Density-matrix bounds for LiCH₂ as its C–H bonds stretch, (5e, 8o)

The model geometry is planar C2v, with these bond lengths in Å: Li–C 1.91; each C–H 1.11. Angle: H1–C–H2 105°. From there C–H1 and C–H2 are set to r = 1.11, 1.3, 1.6, 1.9, 2.2 and 2.8 Å, the pieces moving rigidly. At each point H is the Coulomb Hamiltonian of 5 electrons in the 8 natural orbitals of a ²B₁ CASSCF/def2-SVP solution, with 3 inner orbitals (3 a₁) kept full. This finite model is defined by its integrals in double precision, and its lower bounds say nothing about the continuum.

Orbitals at 1.11 Å (C2v labels; main atomic weights; outer means beyond the valence shells):
1 (a₁): σ(C–H); H 1s 46%, C 2p 38%
2 (b₂): σ(C–H); C 2p 53%, H 1s 47%
3 (b₁): C 2pπ
4 (a₁): σ*(C–H); H 1s 51%, C 2s 24%
5 (b₂): σ*(C–H); H 1s 50%, C 2p 43%
6 (b₂): outer
7 (b₁): partly outer C p
8 (a₁): outer

E(r) is H's lowest doublet eigenvalue, in millihartree (mEh) from −46.361 hartree. The correlation energy will mean its depth below Φ, the high-spin determinant of these orbitals with most weight in that state. How do the lower bounds hold up along this path, and what do they prove about its shape?

Energy bounds are rounded outwards (lower ones down, upper ones up). The gaps and percentages that follow come from the printed numbers.

⟨H⟩ is linear in the one- and two-electron density matrices (the moments), so its minimum under conditions that every state obeys is a lower bound, here certified in interval arithmetic. The minimizing moments are called the optimum. With annihilators a, occupations n = a†a and their total N, ⟨B†B⟩ ≥ 0 for any linear combination B of monomials aa (D), a†a† (Q) or a†a (G). For aaa (T1) or a†aa (T2), the three-electron terms cancel in ⟨B†B + BB†⟩ ≥ 0. With S_z = S = 1/2, the sum rules are ⟨X(N↑ − 3)⟩ = ⟨X(N↓ − 2)⟩ = ⟨XS₊⟩ = 0 for X = 1 or a†a.

Full CI gives the trial state Ψ (²B₁), which is numerically exact, so the gaps below are the lower bounds' own slack.
r | natural occupations | weight of Φ | correlation energy | E ≤
1.11 Å | 1.97 1.97 0.99 0.02 0.02 0.01 0.01 0.01 | 0.97 | 60.7 | −60.879
1.3 Å | 1.96 1.96 0.99 0.04 0.03 0.01 0.01 0.01 | 0.95 | 71.1 | −35.684
1.6 Å | 1.91 1.91 0.99 0.09 0.08 0.01 0.01 0.00 | 0.90 | 92.6 | 48.103
1.9 Å | 1.81 1.80 0.99 0.21 0.17 0.01 0.01 0.00 | 0.79 | 127 | 119.575
2.2 Å | 1.66 1.63 0.99 0.39 0.32 0.01 0.01 0.01 | 0.62 | 175 | 164.618
2.8 Å | 1.32 1.26 0.99 0.73 0.67 0.01 0.01 0.01 | 0.30 | 293 | 198.254
At 2.8 Å, Φ is a poor reference. It may lie well above the Hartree–Fock determinant, which would make the relative gaps there look smaller.

Lower bounds, with each gap as a share of the correlation energy:
r | DQ | DQG | DQG+T1 | DQG+T1+T2
1.11 Å | −204.2 (236%) | −65.42 (7.5%) | −63.60 (4.5%) | −60.968 (0.15%)
1.3 Å | −195.4 (225%) | −40.08 (6.2%) | −38.40 (3.8%) | −35.810 (0.18%)
1.6 Å | −136.2 (199%) | 43.83 (4.6%) | 45.48 (2.8%) | 47.924 (0.19%)
1.9 Å | −99 (172%) | 114.94 (3.6%) | 116.86 (2.1%) | 119.384 (0.15%)
2.2 Å | −115 (160%) | 158.81 (3.3%) | 161.54 (1.8%) | 164.366 (0.14%)
2.8 Å | −184 (130%) | 194.19 (1.4%) | 196.353 (0.65%) | 198.106 (0.051%)
mean seconds | 0.4 | 0.6 | 1.2 | 9.8

Next is the DQG optimum, uncertified. An eigenvalue is the least value of a condition's mean square over B with coefficients of norm 1 (– if above −10⁻⁵).
r | DQG gap | largest difference from Ψ's occupations | T1 eigenvalue | T2 eigenvalue | gap closed by T1
1.11 Å | 4.541 | 0.0031 | −0.0027 | −0.0043 | 40%
1.3 Å | 4.396 | 0.0044 | −0.0033 | −0.0051 | 38%
1.6 Å | 4.273 | 0.0077 | −0.0054 | −0.0091 | 39%
1.9 Å | 4.635 | 0.013 | −0.014 | −0.021 | 41%
2.2 Å | 5.808 | 0.010 | −0.028 | −0.040 | 47%
2.8 Å | 4.064 | 0.036 | −0.048 | −0.075 | 53%

At 1.11 Å, Ψ has the leading weights |22100000⟩ 0.967, |11111000⟩ 0.0072, |02120000⟩ 0.0041 (digits are occupations of that point's natural orbitals, in order). The DQG optimum violates T1, for example on orbitals 2 [σ(C–H)], 4, 5 [σ*(C–H)] and 6 [outer]. Take B₁ = a₆↓a₆↑a₅↑, B₂ = a₅↑a₄↓a₄↑ and B₃ = a₅↑a₂↓a₂↑ (braces are anticommutators).
rounded mean of | Ψ | DQG
{B₁†, B₁} = n₅↑n₆↑n₆↓ + (1−n₅↑)(1−n₆↑)(1−n₆↓) = 1 − n₅↑ − n₆↑ − n₆↓ + n₅↑n₆↑ + n₅↑n₆↓ + n₆↑n₆↓ | 0.9842 | 0.9860
{B₂†, B₂} = n₄↑n₄↓n₅↑ + (1−n₄↑)(1−n₄↓)(1−n₅↑) | 0.9762 | 0.9761
{B₃†, B₃} = n₂↑n₂↓n₅↑ + (1−n₂↑)(1−n₂↓)(1−n₅↑) | 0.0040 | 0.0019
{B₁†, B₂} = [n₅↑ + (1−n₅↑)]a†₆↑a†₆↓a₄↓a₄↑ = a†₆↑a†₆↓a₄↓a₄↑ | 0.0030 | 0.0040
{B₁†, B₃} = [n₅↑ + (1−n₅↑)]a†₆↑a†₆↓a₂↓a₂↑ = a†₆↑a†₆↓a₂↓a₂↑ | −0.0364 | −0.0414
{B₂†, B₃} = [n₅↑ + (1−n₅↑)]a†₄↑a†₄↓a₂↓a₂↑ = a†₄↑a†₄↓a₂↓a₂↑ | −0.0355 | −0.0305
For B = B₁ + B₂ + 21B₃, the last column gives ⟨B†B + BB†⟩ = 0.9860 + 0.9761 + 441×0.0019 + 2×0.0040 − 42×0.0414 − 42×0.0305 = −0.2118, against 0.7106 in Ψ. Alone, this 3×3 block gives E ≥ −65.40, closing 0.4% of the gap.

That optimum also violates T2, for example on orbitals 1, 2 [σ(C–H)] and 4, 5 [σ*(C–H)]. Take B₁ = a†₄↓a₄↑a₂↑ and B₂ = a†₅↓a₄↑a₁↑.
rounded mean of | Ψ | DQG
{B₁†, B₁} = n₂↑n₄↑(1−n₄↓) + (1−n₂↑)(1−n₄↑)n₄↓ = n₄↓ + n₂↑n₄↑ − n₂↑n₄↓ − n₄↑n₄↓ | 0.0067 | 0.0051
{B₂†, B₂} = n₁↑n₄↑(1−n₅↓) + (1−n₁↑)(1−n₄↑)n₅↓ | 0.0030 | 0.0002
{B₁†, B₂} = −[n₄↑ + (1−n₄↑)]a†₂↑a†₅↓a₄↓a₁↑ = −a†₂↑a†₅↓a₄↓a₁↑ | −0.0027 | −0.0023
In the last column the cross term's size exceeds the Cauchy–Schwarz limit √(0.0051×0.0002) = 0.0010. For B = B₁ + 2B₂, ⟨B†B + BB†⟩ = 0.0051 + 4×0.0002 − 4×0.0023 = −0.0033, against 0.0079 in Ψ. Alone, this 2×2 block gives E ≥ −65.40, closing 0.4% of the gap.

At 2.2 Å, where the DQG gap is largest in mEh, Ψ has the leading weights |22100000⟩ 0.620, |11111000⟩ 0.108, |20120000⟩ 0.064. The DQG optimum violates T1, for example on orbitals 1 [σ(C–H)] and 4, 5 [σ*(C–H)]. Take B₁ = a₅↑a₄↓a₄↑ and B₂ = a₅↑a₁↓a₁↑.
rounded mean of | Ψ | DQG
{B₁†, B₁} = n₄↑n₄↓n₅↑ + (1−n₄↑)(1−n₄↓)(1−n₅↑) = 1 − n₄↑ − n₄↓ − n₅↑ + n₄↑n₄↓ + n₄↑n₅↑ + n₄↓n₅↑ | 0.655 | 0.681
{B₂†, B₂} = n₁↑n₁↓n₅↑ + (1−n₁↑)(1−n₁↓)(1−n₅↑) | 0.021 | 0.003
{B₁†, B₂} = [n₅↑ + (1−n₅↑)]a†₄↑a†₄↓a₁↓a₁↑ = a†₄↑a†₄↓a₁↓a₁↑ | −0.104 | −0.117
In the last column the cross term's size exceeds the Cauchy–Schwarz limit √(0.681×0.003) = 0.045. For B = B₁ + 4B₂, ⟨B†B + BB†⟩ = 0.681 + 16×0.003 − 8×0.117 = −0.207, against 0.159 in Ψ. Alone, this 2×2 block gives E ≥ 158.93, closing 2.1% of the gap.

That optimum also violates T2, for example on orbitals 1, 2 [σ(C–H)] and 4, 5 [σ*(C–H)]. Take B₁ = a†₄↓a₂↓a₁↑, B₂ = a†₅↓a₄↓a₄↑ and B₃ = a†₁↓a₄↑a₂↓, with {B₁†, B₂} = 0.
rounded mean of | Ψ | DQG
{B₁†, B₁} = n₁↑n₂↓(1−n₄↓) + (1−n₁↑)(1−n₂↓)n₄↓ = n₄↓ + n₁↑n₂↓ − n₁↑n₄↓ − n₂↓n₄↓ | 0.734 | 0.763
{B₂†, B₂} = n₄↑n₄↓(1−n₅↓) + (1−n₄↑)(1−n₄↓)n₅↓ | 0.146 | 0.154
{B₃†, B₃} = (1−n₁↓)n₂↓n₄↑ + n₁↓(1−n₂↓)(1−n₄↑) | 0.076 | 0.051
{B₁†, B₃} = [n₂↓ + (1−n₂↓)]a†₁↑a†₁↓a₄↓a₄↑ = a†₁↑a†₁↓a₄↓a₄↑ | −0.104 | −0.117
{B₂†, B₃} = −[n₄↑ + (1−n₄↑)]a†₁↓a†₄↓a₅↓a₂↓ = −a†₁↓a†₄↓a₅↓a₂↓ | −0.079 | −0.090
For B = B₁ + 3B₂ + 5B₃, the last column gives ⟨B†B + BB†⟩ = 0.763 + 9×0.154 + 25×0.051 − 10×0.117 − 30×0.090 = −0.446, against 0.538 in Ψ. Alone, this 3×3 block gives E ≥ 158.86, closing 0.9% of the gap.

At 2.8 Å, Ψ has the leading weights |22100000⟩ 0.296, |11111000⟩ 0.152, |20120000⟩ 0.113. The DQG optimum violates T1, for example on orbitals 1, 2 [σ(C–H)] and 4, 5 [σ*(C–H)]. Take B₁ = a₄↓a₂↑a₁↑ and B₂ = a₅↑a₁↓a₁↑.
rounded mean of | Ψ | DQG
{B₁†, B₁} = n₁↑n₂↑n₄↓ + (1−n₁↑)(1−n₂↑)(1−n₄↓) = 1 − n₁↑ − n₂↑ − n₄↓ + n₁↑n₂↑ + n₁↑n₄↓ + n₂↑n₄↓ | 0.038 | 0.008
{B₂†, B₂} = n₁↑n₁↓n₅↑ + (1−n₁↑)(1−n₁↓)(1−n₅↑) | 0.006 | −0.007
{B₁†, B₂} = [n₁↑ + (1−n₁↑)]a†₂↑a†₄↓a₅↑a₁↓ = a†₂↑a†₄↓a₅↑a₁↓ | −0.008 | −0.033
The last column's −0.007 for B₂ is already impossible, and the cross term makes it worse. For B = B₁ + B₂, ⟨B†B + BB†⟩ = 0.008 − 0.007 − 2×0.033 = −0.065, against 0.028 in Ψ. Alone, this 2×2 block, the better of two tried, gives E ≥ 194.28, closing 2.2% of the gap.

One point's lower bound and another's upper bound enclose E(2.8 Å) − E(1.11 Å), which the trial energies put at 259.133.
conditions | at least | at most | width over that
DQG | 194.19 − (−60.879) = 255.069 | 198.254 − (−65.42) = 263.674 | 3.3%
DQG+T1 | 196.353 − (−60.879) = 257.232 | 198.254 − (−63.60) = 261.854 | 1.8%
DQG+T1+T2 | 198.106 − (−60.879) = 258.985 | 198.254 − (−60.968) = 259.222 | 0.091%
DQG proves that 1.11 Å is the lowest of these points in this orbital space, whereas DQ cannot rule out 1.3 Å, 1.6 Å, 1.9 Å, 2.2 Å or 2.8 Å.